The 2sσ level of SiH¹⁴⁺ at R = 0.2 bohr

An electron in ℝ³ has H = −½Δ − 14/r_A − 1/r_B in atomic units, with A and B fixed 0.2 apart. In ξ = (r_A+r_B)/0.2 and η = (r_B−r_A)/0.2, 2sσ has axial angular momentum m = 0, one node in ξ and no node in η. We enclose the 2sσ eigenvalue E.

Bounds are rounded outwards (lower ones down, upper ones up). Gaps and percentages come from the printed numbers, unless stated otherwise.

At R = 0 the level is the 2s state of charge 15, at −225/8. At large R, 2sσ becomes A's n = 2 parabolic state with n₁ = 1, n₂ = 0, at −49/2.

With E = −50p², 2r_Ar_B(H−E) splits into
X = −∂(ξ²−1)∂ + p²(ξ²−1) − 3ξ on ξ > 1 and Y = −∂(1−η²)∂ + p²(1−η²) − 2.6η on |η| < 1.
Let α be X's second eigenvalue, and β Y's lowest. Both grow with p, and they cancel at the p of 2sσ. So any p and λ with α ≥ λ ≥ −β prove E ≥ −50p², and the reverse inequalities prove the reverse.

For a lower bound take p = 0.735 and λ = 0.6, and put ν = 3/2p = 100/49 and x = 1.47(ξ−1). Expand in Laguerre functions, f = e^(−x/2) Σ cₖLₖ(x). X is the diagonal 2.94(k+1/2) − ν(ν−1) − 3, plus D†D with D = x d/dx + x/2 − 51/49. D†D is a sum of squares that link neighbouring k. Dropping the squares that reach k ≥ 3 can only lower X − 0.6. It leaves a diagonal tail ≥ 4.56 and this form, exact in the proof and rounded here:
−4.254c₀² − 1.314c₁² + 1.626c₂² + (1.041c₀ + c₁)² + (0.04082c₁ + 2c₂)².
Gaussian elimination, here and below on the exact form, gives the pivots −3.17 (c₀), 0.0292 (c₁), 5.40 (c₂). Each negative one counts an eigenvalue under λ, and with one negative pivot, α ≥ 0.6.

On series Σ (2l+1)uₗPₗ(η) of Legendre polynomials, Y + 0.6 has the form Σ [(2l+1)(l²+l−2)uₗ² + 2.6(l+1)(uₗ−uₗ₊₁)² + 0.540225(l+1)(l+2)(uₗ−uₗ₊₂)²/(2l+3)]. Dropping the squares that reach l ≥ 4 leaves a tail ≥ 18 and this symmetric 4×4 band matrix:
l | diagonal | to l+1 | to l+2 | pivot
0 | 0.9602 | −2.6 | −0.3602 | 0.960
1 | 8.448 | −5.2 | −0.6483 | 1.41
2 | 33.36 | −7.8 | – | 6.14
3 | 78.45 | – | – | 59.7
With no negative pivot, β ≥ −0.6 and E ≥ −50(0.735)² ≥ −27.02.

For an upper bound keep every square, but set the coefficients with k ≥ 3 or l ≥ 4 to zero, which can only raise α and β. At p = 0.73, λ = 0.57 and ν = 150/73, X − 0.57 gives
−4.277c₀² − 1.357c₁² + 1.563c₂² + (1.055c₀ + c₁)² + (0.05479c₁ + 2c₂)² + (−0.9452c₂)²,
with pivots −3.16 (c₀), −0.00283 (c₁), 10.7 (c₂), so α < 0.57. Y + 0.57 gives Σ [(2l+1)(l²+l−2.03)uₗ² + 2.6(l+1)(uₗ−uₗ₊₁)² + 0.5329(l+1)(l+2)(uₗ−uₗ₊₂)²/(2l+3)], which is about −0.011 at (u₀, u₁, u₂, u₃) = (13, 5, 1, 0). So β < −0.57 and E < −26.64.

Keeping N Laguerre and L Legendre terms, and tuning p, gives these bounds on E. The spreads are the distances between the two bounds on α, and on β, at the true p.
N | L | α spread | β spread | lower | upper | gap/(−E) | time
0 | 0 | – | – | −54.1 | none | – | 5 ms
3 | 2 | 0.0002 | 0.9 | −32.0 | −26.1 | 22% | 6 ms
3 | 4 | 0.0002 | 0.004 | −26.760 | −26.737 | 0.086% | 5 ms
3 | 6 | 0.0002 | 7×10⁻⁷ | −26.7394 | −26.7380 | 0.0052% | 6 ms
4 | 6 | 4×10⁻⁵ | 7×10⁻⁷ | −26.73890 | −26.73868 | 0.00082% | 6 ms
5 | 6 | 7×10⁻⁶ | 7×10⁻⁷ | −26.738817 | −26.738773 | 0.00016% | 6 ms
6 | 6 | 2×10⁻⁶ | 7×10⁻⁷ | −26.738802 | −26.738788 | 5.2×10⁻⁵% | 7 ms
8 | 8 | 1×10⁻⁷ | 2×10⁻¹¹ | −26.73879361 | −26.73879297 | 2.4×10⁻⁶% | 6 ms
The first row, with no squares, solves 6p + 1.5/p − 2.25/p² = 5.6. With long cuts but one whole group of squares omitted, the bound is −37.7 without 2.6(1−η) (41% too low), −34.4 without D†D (29% too low) and −28.6 without p²(1−η²) (7.0% too low).

Uncertified, the eigenfunctions of X and Y for 2sσ have ⟨ξ⟩ = 2.550, ⟨ξ²⟩ = 9.180, ⟨η⟩ = 0.574 and ⟨η²⟩ = 0.476. So ⟨1/r_A⟩ = 10(2.550 + 0.574)/(9.180 − 0.476) = 3.59, ⟨1/r_B⟩ = 10(2.550 − 0.574)/(9.180 − 0.476) = 2.27. Their unrounded values give ⟨−½Δ⟩ = 25.8 and, by the virial theorem, dE/dR = 4.8.

Changing the number of ξ nodes from 1, cuts that reach a gap of 0.01% before rounding give:
level | ξ, η nodes | p | N | L | E
1sσ | 0, 0 | 1.4 | 2 | 6 | [−102.97, −102.96]
2sσ | 1, 0 | 0.73 | 3 | 5 | [−26.740, −26.738]
3sσ | 2, 0 | 0.49 | 5 | 5 | [−12.075, −12.073]
4sσ | 3, 0 | 0.37 | 11 | 4 | [−6.8495, −6.8488]
5sσ | 4, 0 | 0.30 | 20 | 4 | [−4.4061, −4.4058]
Written as −225/(2(n−δ)²), their midpoints have the quantum defects δ ≈ −0.045, −0.051, −0.052, −0.053 and −0.053.